Adding strictly correlated electrons to 6 sites of a honeycomb lattice

A finite lattice model has any number of electrons, at most one per site. Along two unit vectors at 60°, the sites are A (1,0), B (1,1), C (2,1), D (0,2), E (2,2), F (3,2):

  A
   B C
  D   E F

The Coulomb pair energy 120/r is rounded to w = 120, 69, 60, 45, 40, 35 at squared distances r² = 1, 3, 4, 7, 9, 12. For 0 ≤ x ≤ 0.6 the mean occupations are ρ = A 0.1 + x, B 0.7, C 0.7, D 0.5, E 0.4 + x, F x. A plan is a mixture of configurations (lists of occupied sites) with these means, and V(x) is the least mean repulsion of any plan.

The pair energies are
    B   C   D   E   F
A 120  69  69  45  35
B     120 120  69  45
C          69 120  69
D              60  40
E                 120

Lower bounds. For a potential u on the sites, let c be the least of repulsion minus summed u over the 64 configurations. Averaging over a plan gives V(x) ≥ c + Σ u_i ρ_i(x), a line of slope u_A + u_E + u_F. Each u below is optimal at the stated x, and a configuration that attains c is in brackets.
1. At x = 0, u = (138, 231, 231, 180, 180, 109) has c = 207 − 549 = −342 (ACD) and Σuρ = 499.2 + 427x, so V ≥ 157.2 + 427x.
2. At x = 0.6, u = (264, 390, 373, 279, 359, 264) has c = 543 − 1386 = −843 (ABCE) and Σuρ = 843.6 + 887x, so V ≥ 0.6 + 887x.
3. Lines 1 and 2 cross at x ≈ 0.34, where u = (220, 332, 295, 235, 281, 200) has c = 434 − 1033 = −599 (ABEF) and Σuρ = 690.8 + 701x, so V ≥ 91.8 + 701x.
4. Lines 1 and 3 cross at x ≈ 0.24, where u = (177, 252, 252, 192, 219, 144) has c = 234 − 648 = −414 (ABE) and Σuρ = 554.1 + 540x, so V ≥ 140.1 + 540x.
5. Lines 2 and 3 cross at x ≈ 0.49, where u = (229, 355, 338, 249, 329, 234) has c = 434 − 1147 = −713 (ABEF) and Σuρ = 764.1 + 792x, so V ≥ 51.1 + 792x.
6. Lines 1 and 4 cross at x ≈ 0.15, where u = (147, 240, 240, 180, 189, 114) has c = 207 − 567 = −360 (ACD) and Σuρ = 516.3 + 450x, so V ≥ 156.3 + 450x.
7. Lines 3 and 5 cross at x ≈ 0.45, where u = (215, 327, 295, 235, 286, 205) has c = 434 − 1033 = −599 (ABEF) and Σuρ = 688.8 + 706x, so V ≥ 89.8 + 706x.
8. Lines 2 and 5 cross at x ≈ 0.53, where u = (234, 360, 343, 249, 329, 234) has c = 543 − 1266 = −723 (ABCE) and Σuρ = 771.6 + 797x, so V ≥ 48.6 + 797x.
9. Lines 1 and 6 cross at x ≈ 0.04, where u = (143, 236, 236, 180, 185, 114) has c = 207 − 559 = −352 (ACD) and Σuρ = 508.7 + 442x, so V ≥ 156.7 + 442x.
10. Lines 4 and 6 cross at x = 0.18, where u = (165, 240, 240, 180, 207, 132) has c = 234 − 612 = −378 (ABE) and Σuρ = 525.3 + 504x, so V ≥ 147.3 + 504x.

Upper bounds. At both ends, and wherever the highest line changes, a plan attains it:
x = 0: 0.4 BC + 0.2 BDE + 0.1 ACD + 0.1 BE + 0.1 CD + 0.1 CDE costs 0.4·120 + 0.2·249 + 0.1·207 + 0.1·69 + 0.1·69 + 0.1·249 = 157.2.
Lines 1 and 9, x = 0.5/15 = 1/30: 0.4 BC + 0.2 BDE + 2/15 ACD + 2/15 CDE + 0.1 BE + 1/30 CDF costs 0.4·120 + 0.2·249 + (2/15)·207 + (2/15)·249 + 0.1·69 + (1/30)·178 = 5143/30.
Lines 9 and 6, x = 0.4/8 = 0.05: 0.35 BC + 0.2 BDE + 0.15 ACD + 0.15 CDE + 0.1 BE + 0.05 BCF costs 0.35·120 + 0.2·249 + 0.15·207 + 0.15·249 + 0.1·69 + 0.05·234 = 178.8.
Lines 6 and 10, x = 9/54 = 1/6: 4/15 ACD + 7/30 BCE + 0.2 BDE + 1/6 BCF + 0.1 BE + 1/30 CDE costs (4/15)·207 + (7/30)·309 + 0.2·249 + (1/6)·234 + 0.1·69 + (1/30)·249 = 231.3.
Lines 10 and 4, x = 7.2/36 = 0.2: 0.3 BCE + 0.2 ACD + 0.2 BCF + 0.2 BDE + 0.1 ADE costs 0.3·309 + 0.2·207 + 0.2·234 + 0.2·249 + 0.1·174 = 248.1.
Lines 4 and 3, x = 48.3/161 = 0.3: 0.4 BCE + 0.3 ACDF + 0.2 BDE + 0.1 ABE costs 0.4·309 + 0.3·351 + 0.2·249 + 0.1·234 = 302.1.
Lines 3 and 7, x = 2/5 = 0.4: 0.3 BCE + 0.2 ABEF + 0.2 ACDE + 0.1 ACDF + 0.1 BCDF + 0.1 BDE costs 0.3·309 + 0.2·434 + 0.2·432 + 0.1·351 + 0.1·463 + 0.1·249 = 372.2.
Lines 7 and 5, x = 38.7/86 = 0.45: 0.3 ACDE + 0.25 ABEF + 0.25 BCE + 0.15 BCDF + 0.05 BDEF costs 0.3·432 + 0.25·434 + 0.25·309 + 0.15·463 + 0.05·454 = 407.5.
Lines 5 and 8, x = 2.5/5 = 0.5: 0.3 ABEF + 0.3 ACDE + 0.1 BCDE + 0.1 BCDF + 0.1 BCE + 0.1 BCEF costs 0.3·434 + 0.3·432 + 0.1·558 + 0.1·463 + 0.1·309 + 0.1·543 = 447.1.
Lines 8 and 2, x = 48/90 = 8/15: 0.3 ABEF + 0.3 ACDE + 1/6 BCEF + 2/15 BCDE + 1/15 BCDF + 1/30 ABCE costs 0.3·434 + 0.3·432 + (1/6)·543 + (2/15)·558 + (1/15)·463 + (1/30)·543 = 1421/3.
x = 0.6: 0.3 ABEF + 0.2 ACDEF + 0.2 BCDE + 0.1 ABCE + 0.1 ACDE + 0.1 BCEF costs 0.3·434 + 0.2·696 + 0.2·558 + 0.1·543 + 0.1·432 + 0.1·543 = 532.8.
Mixing neighbouring plans attains it in between, so V is exact throughout. Its greatest sag below its end-to-end chord is 42.9, and relative to that the largest gap was 65% with 2 lines, 23% with 3, 9.1% with 4, 6.0% with 5 and 1.7% with 6 to 9.

At a kink two potentials are optimal, so their difference stops a combination of counts n from fluctuating:
x | slope | in every optimal plan
1/30 | 427 → 442 | n(ABCEF) = 2
0.05 | 442 → 450 | n(ABCE) = 2
1/6 | 450 → 504 | n(AEF) = 1
0.2 | 504 → 540 | n(ABCDEF) = 3
0.3 | 540 → 701 | 80n(B) + 62n(E) + 56n(F) + 43n(ACD) = 185, and also n(BF) = 1
0.4 | 701 → 706 | n(EF) − n(AB) = 0
0.45 | 706 → 792 | 43n(CE) + 29n(F) + 28n(B) + 14n(AD) = 114, and also n(CEF) = 2
0.5 | 792 → 797 | n(ABC) = 2
8/15 | 797 → 887 | n(ABCDEF) = 4
For any bias b between 540 and 701, V(x) − bx is least at x = 0.3. Of the slope's overall rise of 460, the kinks where the total number is sharp carry 36 at x = 0.2 (three electrons) and 90 at x = 8/15 (four electrons).